Casimir inequalities for the spin-(½, ½, 3/2) Heisenberg triangular tube

Each cell n ∈ ℤ has spins aₙ, bₙ and cₙ of lengths ½, ½ and 3/2 (ħ = 1), and

H = Σₙ [4 (aₙ·aₙ₊₁ + bₙ·bₙ₊₁ + cₙ·cₙ₊₁) + 3 (aₙ·bₙ + bₙ·cₙ + aₙ·cₙ)].

Bound the ground-state energy per cell, e, in exact rationals by adding angular momenta.

Bounds and percentage ranges are rounded outwards (lower ends down, upper ends up). The gap and percentages come from the printed bounds.

Averaged over n, let x = ⟨aₙ·aₙ₊₁ + bₙ·bₙ₊₁⟩/2, y = ⟨cₙ·cₙ₊₁⟩, z = ⟨aₙ·bₙ⟩ and u = ⟨aₙ·cₙ + bₙ·cₙ⟩/2, so that e = 8x + 4y + 3z + 6u. A block here is two groups of spins, with one coupling inside each and one between them. The pairs in a group of total length A add up to [A(A + 1) − Σs(s + 1)]/2, and groups of lengths A ≥ B have a scalar product in [−B(A + 1), AB]. A block's lowest level, averaged over its images under the lattice's symmetries, is a linear inequality on the means, and a linear program combines these.

Single bonds give x ≥ −3/4, y ≥ −15/4, z ≥ −3/4 and u ≥ −5/4, so e ≥ −6 − 15 − 9/4 − 15/2 = −123/4 = −30.75.

Blocks of three spins:
- a₂·(a₁ + a₃) ≥ −½×(1 + 1), so x ≥ −1/2 (the last optimum had −3/4).
- a₁·(c₁ + a₂) ≥ −½×(2 + 1), so x + u ≥ −3/2 (was −2).
- c₂·(c₁ + c₃) ≥ −3/2×(3 + 1), so y ≥ −3 (was −15/4).
- With a₁ + b₁ of length 0 or 1, 2 c₁·(a₁ + b₁) + 5 a₁·b₁ is at least 0 − 15/4 = −15/4 or −5 + 5/4 = −15/4, so 5z + 4u ≥ −15/4 (was −35/4).
Then e = (22/5)x + (18/5)(x + u) + 4y + (3/5)(5z + 4u) ≥ −11/5 − 27/5 − 12 − 9/4 = −437/20 = −21.85. An optimal point is x = −1/2, y = −3, z = 1/20, u = −1.

Blocks of four spins:
- a₂·(a₁ + c₂ + a₃) ≥ −½×(5/2 + 1), so 2x + u ≥ −7/4 (was −2).
Then e = (4/5)x + (18/5)(2x + u) + 4y + (3/5)(5z + 4u) ≥ −2/5 − 63/10 − 12 − 9/4 = −419/20 = −20.95. An optimal point is x = −1/2, y = −3, z = −3/20, u = −3/4. Such blocks of five or six gain nothing in x, y, z and u alone.

Bring in the uncoupled p = ⟨aₙ·cₙ₊₁ + bₙ·cₙ₊₁ + cₙ·aₙ₊₁ + cₙ·bₙ₊₁⟩/4 and q = ⟨cₙ·cₙ₊₂⟩, which must cancel in the end:
- With c₁ + a₂ + b₂ + c₃ of length 0, 1, 2, 3 or 4, 8 c₂·(c₁ + a₂ + b₂ + c₃) + 3 (c₁·a₂ + c₁·b₂ + c₁·c₃ + a₂·b₂ + a₂·c₃ + b₂·c₃) is at least −27/2, −61/2, −81/2, −87/2 or −87/2, so 16y + 3z + 16u + 12p + 3q ≥ −87/2.
- With a₂ + b₂ of length 0 or 1, −2 c₁·(a₂ + b₂) + 3 a₂·b₂ is at least 0 − 9/4 = −9/4 or −3 + 3/4 = −9/4, so 3z − 4p ≥ −9/4.
- c₁·c₃ ≤ 3/2×3/2, so q ≤ 9/4.
Then e = 4x + 2(2x + u) + (1/4)(16y + 3z + 16u + 12p + 3q) + (3/4)(3z − 4p) − (3/4)q ≥ −2 − 7/2 − 87/8 − 27/16 − 27/16 = −79/4 = −19.75. An optimal point is x = −1/2, y = −27/10, z = −3/20, u = −3/4, p = 9/20, q = 9/4.

All two-group blocks of up to six among seven consecutive spins (ordered a₁, b₁, c₁, a₂, …), with 10 unknowns, stay at −79/4. The uncoupled p and q were picked with hindsight, by trying subsets of the means in this program's certificate.

From above, take products of blocks in which two groups at full length are coupled to their least total spin. The projection theorem gives the moments, and a bond between blocks has their product. Periods of 1, 2 and 3 cells were searched.
- Single spins, repeated every two cells: point a₁, b₁, c₂ up and c₁, a₂, b₂ down. Then x = −1/4, y = −9/4, z = 1/4 and u = −3/4, so e ≤ −59/4 = −14.75.
- Pairs: nothing lower was found.
- Up to four spins: nothing lower was found.

Numerically, locally translation-invariant density matrices on 9 spins certify e ≥ −18.927 (2 s for the best cluster tried), and a matrix-product state of bond dimension 32 certifies e ≤ −18.147 (2 s). The gap between the rational bounds −79/4 and −59/4 is 5.00, about 28% of |e| ≈ 18.147. By the numerical bounds, the rational lower bound's own error is 16 to 33% of that gap.

The matrix-product state has x = −0.37506, y = −2.65725, z = 0.17584, u = −0.84100, p = 0.64343 and q = 1.86825 (uncertified). Its excess over −79/4, which includes its own error, is the sum of each inequality's slack times its multiplier:

inequality | slack | multiplier | product
x ≥ −1/2 | 0.12494 | 4 | 0.4998
2x + u ≥ −7/4 | 0.15888 | 2 | 0.3178
16y + 3z + 16u + 12p + 3q ≥ −87/2 | 1.38143 | 1/4 | 0.3454
3z − 4p ≥ −9/4 | 0.20380 | 3/4 | 0.1529
q ≤ 9/4 | 0.38175 | 3/4 | 0.2863

These products, from the rounded means, add up to 1.6022.

With coupling J on the z and u bonds, e = 8x + 4y + Jz + 2Ju. Keep to coupled pairs. Other blocks then matter too:
- c₂·(c₁ + a₂ + b₂ + c₃) ≥ −3/2×(4 + 1), so y + u ≥ −15/4.
- c₂·(c₁ + a₂ + c₃) ≥ −3/2×(7/2 + 1), so 2y + u ≥ −27/4.

J | optimal x, y, z, u | e ≥
0 to 20/3 | −1/2, −3, −3/20, −3/4 | −16 − (33/20)J
20/3 to 16 | −1/4, −5/2, 1/4, −5/4 | −12 − (9/4)J